Two qubits, and two modes with anisotropic and transverse coupling

With Pauli matrices X, Y, Z and untruncated oscillators a and b, in units of a's quantum,
H = 0.25Z₁ + 0.5Z₂ + a†a + 1.5b†b + [(0.4(X₁ + X₂) + 0.2i(Y₁ + Y₂))a† + h.c.] + 0.4(X₁ + X₂)(b + b†).
Bound the ground energy E from below, by sums of squares and by constraints on the ground state's moments.

Bounds are rounded outwards (lower ones down, upper ones up). Gaps and percentages come from the printed numbers, unless stated otherwise.

H is real and commutes with Z₁Z₂(−1)^(a†a + b†b). A Ritz state with up to 10 quanta gives E ≤ −1.43506529, which is S ≈ 0.685 below the uncoupled level at −0.750. Dropping the squares A†A with A = 0.4(X₁ + X₂) + 0.2i(Y₁ + Y₂) + a and 1.5A†A with A = (4/15)(X₁ + X₂) + b leaves −46/75 + 0.41Z₁ + 0.66Z₂ − (8/15)X₁X₂ − 0.08Y₁Y₂, so E ≥ −1.7755, a gap of 0.50 S.

Any other squares A†A may be dropped too, if what remains acts on the qubits alone. Letting A combine a, a†, b, b† and qubit operators of the same symmetry gives −1.4831, closing 86% of that gap. Further terms in A, the best pair first, with the runners-up in brackets:
Z₁a and Z₁a†: −1.4551, 94% closed (in their place, the pair with Z₂a would reach about −1.4588 and that with X₁X₂a −1.4708).
Z₁b and Z₁b†: −1.4461, 97% closed (in their place, the pair with X₁X₂b would reach about −1.4492 and that with Z₁Z₂b −1.4504).
X₁X₂a and X₁X₂a†: −1.4441, 97% closed (in their place, the pair with iY₁X₂a would reach about −1.4441 and that with X₁X₂b −1.4442).
X₁X₂b and X₁X₂b†: −1.4416, 98% closed (in their place, the pair with iX₁Y₂a would reach about −1.4419 and that with Z₂a −1.4430).
iX₁Y₂a and iX₁Y₂a†: −1.4372, 99% closed (in their place, the pair with Z₂a would reach about −1.4376 and that with Y₁Y₂a −1.4380).

Pruned and rounded, such a certificate is H = R + Σ Qᵢⱼvᵢ†vⱼ, with Q positive semidefinite and given by its lower triangle:
v = (X₁, iY₁, X₂, iY₂, X₁Z₂, iZ₁Y₂, a, a†, b, b†),
Q = [0.402; −0.128, 0.095; 0.281, −0.031, 0.27; −0.243, 0.138, −0.098, 0.222; 0.135, −0.108, 0.014, −0.163, 0.137; −0.02, 0.008, −0.012, 0.014, −0.009, 0.002; 0.226, 0.109, 0.322, 0.051, −0.108, −0.01, 0.896; 0.174, −0.091, 0.078, −0.149, 0.108, −0.01, 0, 0.104; 0.328, −0.052, 0.383, −0.078, −0.062, −0.005, −0.052, 0.045, 1.47; 0.072, −0.052, 0.017, −0.078, 0.062, −0.005, −0.045, 0.052, 0, 0.03].
Expanding reproduces H's terms with oscillators, for example:
X₁a: 0.226 + 0.174 = 0.4
iY₁a: −0.109 − 0.091 = −0.2
X₂a: 0.322 + 0.078 = 0.4
iY₂a: −0.051 − 0.149 = −0.2
X₁b: 0.328 + 0.072 = 0.4
X₂b: 0.383 + 0.017 = 0.4
a†a: 0.896 + 0.104 = 1
b†b: 1.47 + 0.03 = 1.5
iY₁b: 0.052 − 0.052 = 0
iY₂b: 0.078 − 0.078 = 0
What remains is R = −1.262 − 0.034(Z₁ − Z₂) − 0.236(X₁X₂ + Y₁Y₂) − 0.24Z₁Z₂, whose lowest eigenvalue gives E ≥ −1.502. This short version closes 80% of the first gap.

Allowing every A that is linear in the oscillators is the same as minimizing ⟨H⟩ over moments of degree 2 with all ⟨A†A⟩ ≥ 0, and gives −1.43607. An eigenstate also has ⟨[H, O]⟩ = 0, which that optimum violates. Of the most violated cases, these four gain most, with shares from unrounded bounds:
[H, X₂a] = −0.4 + 0.2Z₂ − 0.4X₁X₂ − 0.2iY₁X₂ − X₂a + iY₂a − 0.4(Z₂a² − Z₂a†a) has the mean 0.0088. Imposed alone, it closes 3.9% of what is left.
[H, Z₁X₂a] = −0.4Z₁ − 0.2(X₁X₂ − Z₁Z₂) − 0.4iY₁X₂ − Z₁X₂a + iZ₁Y₂a + 0.4(X₁X₂a² − X₁X₂a†a − Z₁Z₂a² + Z₁Z₂a†a) − 0.8i(Y₁X₂a² + Y₁X₂a†a + Y₁X₂ab + Y₁X₂b†a) has the mean 0.011. Imposed alone, it closes 3.5% of what is left.
[H, X₁Z₂a] = −0.4Z₂ − 0.2(X₁X₂ − Z₁Z₂) − 0.4iX₁Y₂ − X₁Z₂a + 0.5iY₁Z₂a + 0.4(X₁X₂a² − X₁X₂a†a − Z₁Z₂a² + Z₁Z₂a†a) − 0.8i(X₁Y₂a² + X₁Y₂a†a + X₁Y₂ab + X₁Y₂b†a) has the mean −0.0075. Imposed alone, it closes 1.8% of what is left.
[H, iY₂a] = 0.2 − 0.4Z₂ − 0.4iX₁Y₂ + 0.2Y₁Y₂ + X₂a − iY₂a − 0.8(Z₂a² + Z₂a†a + Z₂ab + Z₂b†a) has the mean 0.011. Imposed alone, it closes 1.6% of what is left.
A ground state has ⟨O†[H, O]⟩ ≥ 0 as well, since O cannot lower its energy. The cases that limit the fourth moments are
O = a²: ⟨0.8(X₁a†²a + X₂a†²a) + 0.4i(Y₁a†²a + Y₂a†²a) + 2a†²a²⟩ ≤ 0.
O = ab: ⟨0.4(X₁a†b†a + X₂a†b†a + X₁a†b†b + X₂a†b†b) + 0.2i(Y₁a†b†b + Y₂a†b†b) + 2.5a†b†ab⟩ ≤ 0.
O = b²: ⟨0.8(X₁b†²b + X₂b†²b) + 3b†²b²⟩ ≤ 0.

In the table O runs over the products whose commutator fits the degree, and ⟨Oᵢ†[H, Oⱼ]⟩ is a positive matrix.
constraints | moments | lower bound | gap/S | time
degree 2: squares | 65 | −1.43607 | 0.0015 | 10 ms
and [H, O] | 65 | −1.43538 | 4.6e-4 | 10 ms
and O†[H, O] | 65 | −1.43538 | 4.6e-4 | 30 ms
degree 4: squares alone | 291 | −1.43607 | 0.0015 | 0.2 s
and O†[H, O] for O = a², ab, b² | 291 | −1.435113 | 7.0e-5 | 0.1 s
and [H, O] | 291 | −1.4350731 | 1.1e-5 | 0.2 s
and O†[H, O] | 291 | −1.43506531 | 2.9e-8 | 0.7 s
Squares of degree 4 alone gain nothing, as their quartic terms cannot cancel. The solver's residuals are bounded with the ground state's ‖aᵏψ‖ ≤ 1.2ᵏ and ‖bᵏψ‖ ≤ (8/15)ᵏ, which follow from taking those powers for O. Maximizing ⟨H⟩ under the last row's constraints gives E ≤ −1.4350609 with no trial state.

With ⟨H⟩ held below the Ritz bound, the sixth row encloses these moments of the equal mixture of ground states:
moment | first row's optimum (uncertified) | proved
⟨Z₁⟩ | −0.533 | [−0.5326, −0.5325]
⟨Z₂⟩ | −0.641 | [−0.6433, −0.6432]
⟨X₁a⟩ | −0.567 | [−0.5657, −0.5655]
⟨iY₁a⟩ | 0.230 | [0.2274, 0.2275]
⟨X₂a⟩ | −0.528 | [−0.5242, −0.5240]
⟨iY₂a⟩ | 0.198 | [0.1986, 0.1987]
⟨X₁b⟩ | −0.357 | [−0.3563, −0.3562]
⟨X₂b⟩ | −0.334 | [−0.3322, −0.3321]
⟨a²⟩ | 0.352 | [0.3506, 0.3507]